The vertical singlet–triplet gap of NF, by partitioning

NF has a bond of 1.32 Å, with z pointing from N to F. Ĥ is the Coulomb Hamiltonian of 12 electrons (4 more are frozen) in 8 orbitals: 3σ² 4σ² 1π⁴ 5σ² 2π² of Hartree–Fock (ROHF) in cc-pVTZ, and the virtual combination closest to the STO-3G space. Its rounded integrals define a finite-basis problem, not the continuum one. Energies are in mEh, with totals counted from E(ROHF) = −153.827 Eh. The spin-averaged Fock levels are 3σ −1690 (82% on F), 4σ −1030 (60% on N), 1π −732 (94% on F), 5σ −674 (59% on N), 2π −189 (94% on N) and 6σ 459 (64% on N). Percentages are uncertified weights of orbitals on atoms and, below, of vectors in excitations i → a of the ROHF determinant (only the largest are listed). The active orbitals are then relaxed to minimize the mean energy of the two states below (CASSCF), and keep their names.

Bound G = E(triplet) − E(singlet) between the lowest states of each spin in these orbitals (labels in C₂v), from growing sets of perturbatively selected configurations. Bounds are rounded outwards. Widths are taken from the printed bounds; other table entries, intermediate steps and diagnostics use unrounded values.

As an exception, the bounds on G come from the printed bounds on the two energies. The Ritz bound U is rounded up.

Each set starts from the heaviest configuration in its spin's lowest state, as found by an untimed diagonalization. The kept configurations give a Ritz bound U, with residual r. Replacing Ĥ's block among the others by anything smaller gives a lower bound, as a small Schur complement. Two choices are a flat floor q, and a scaled diagonal U + κ(D − U), with D each configuration's mean energy. The best q and κ are found from that whole block, and proved by Cholesky factorizations. For small r, the scaled bound is usually about U − e₂/κ, where e₂ = Σr²/(D − U) is the second-order correction.

The singlet (104 ¹A₁ states) starts from another filling of 2π². Left outside is a state that is 92% other fillings of 2π², too low for a useful κ. With a residual norm of 346.29 and q = 22, the flat bound is 62.34 − √(40.34² + 346.29²) ≈ −286.3.
kept | ms | U | ‖r‖ | q | flat bound | e₂ | κ | scaled bound | state that limits κ
1 | 5 | 102.7 | 346 | 22 | −286.3 | – | – | – | 92% other fillings of 2π²
4 | 7 | 60.9 | 292 | 348 | −141.0 | 50.8 | 0.42 | −48.7 | 68% 1π → 2π
7 | 7 | 48.5 | 271 | 421 | −112.2 | 38.9 | 0.50 | −26.1 | 40% 1π → 2π
15 | 9 | 25.7 | 210 | 665 | −44.4 | 18.9 | 0.54 | −10.6 | 43% 1π² 5σ → 2π² 6σ
27 | 8 | 12.8 | 123 | 666 | −21.6 | 5.60 | 0.64 | 3.0 | 46% 1π² 5σ → 2π² 6σ
47 | 11 | 7.71 | 29.5 | 666 | 5.90 | 0.274 | 0.67 | 7.26 | 52% 5σ² → 2π²
With 27 kept, the scaled bound is 4.4 under the uncertified 7.426, and the flat one 29. Plain U − e₂ is no bound: with 4 kept it gives 10.1, above that 7.426.

The triplet (96 ³A₂ states) starts from ROHF's occupations. Its largest second-order terms are 17.1 (1π 5σ → 2π 6σ), 16.8 (5σ² → 6σ²) and 4.78 (4σ² → 6σ²). With a residual norm of 319.63 and q = 303, the flat bound is 153.91 − √(149.09² + 319.63²) ≈ −198.8.
kept | ms | U | ‖r‖ | q | flat bound | e₂ | κ | scaled bound | state that limits κ
1 | 7 | 4.9 | 320 | 303 | −198.8 | 63.4 | 0.50 | −105.4 | 79% 1π → 2π
5 | 7 | −17.6 | 250 | 313 | −152.8 | 36.5 | 0.52 | −82.9 | 69% 1π → 2π
8 | 6 | −23.1 | 234 | 387 | −131.0 | 30.8 | 0.55 | −77.7 | 44% 1π² → 2π²
16 | 7 | −34.7 | 205 | 602 | −98.1 | 18.6 | 0.56 | −68.3 | 46% 1π² → 2π²
27 | 7 | −45.6 | 143 | 614 | −83.2 | 8.31 | 0.63 | −60.0 | 38% 4σ 1π² → 2π² 6σ
43 | 54 | −51.5 | 65.6 | 1031 | −57.1 | 2.04 | 0.63 | −55.5 | 38% 4σ 1π² → 2π² 6σ
With 27 kept, the scaled bound is 6.6 under the uncertified −53.435, and the flat one 30. Ignoring the signs outside the kept 27, as Gershgorin's discs do, would cut κ from 0.63 to 0.13.

Factorizations show that no other symmetry of either spin in this space falls below its bound. Row by row, with the better lower bound, G lies in [−208.1, 291.2], [−143.8, 31.1], [−126.2, 3.0], [−94.0, −24.1], [−72.8, −48.6] and [−63.21, −58.76]. The last is [−1.73, −1.59] eV, with a width of 7.3% of the uncertified |G| = 60.86 mEh. In this space the triplet is lower, as row 4 is the first to show.

Varying N–F, with new orbitals and about 45% kept:
N–F | singlet | energy | triplet | energy | G
1.10 Å | ¹A₁, 97% other fillings of 2π² | [63.32, 63.77] | ³A₂, 98% ROHF's occupations | [7.7, 9.1] | [−56.07, −54.22]
1.32 Å | ¹A₁, 94% other fillings of 2π² | [7.26, 7.71] | ³A₂, 96% ROHF's occupations | [−55.5, −51.5] | [−63.21, −58.76]
1.50 Å | ¹A₁, 91% other fillings of 2π² | [24.66, 25.43] | ³A₂, 93% ROHF's occupations | [−41.1, −38.1] | [−66.53, −62.76]
1.80 Å | ¹A₁, 83% other fillings of 2π² | [73.06, 73.80] | ³A₂, 82% ROHF's occupations | [0.72, 1.11] | [−73.08, −71.95]
2.10 Å | ¹A₁, 70% other fillings of 2π² | [12.5, 109.2] | ³A₂, 60% ROHF's occupations | [22.223, 22.279] | [−86.977, 9.779]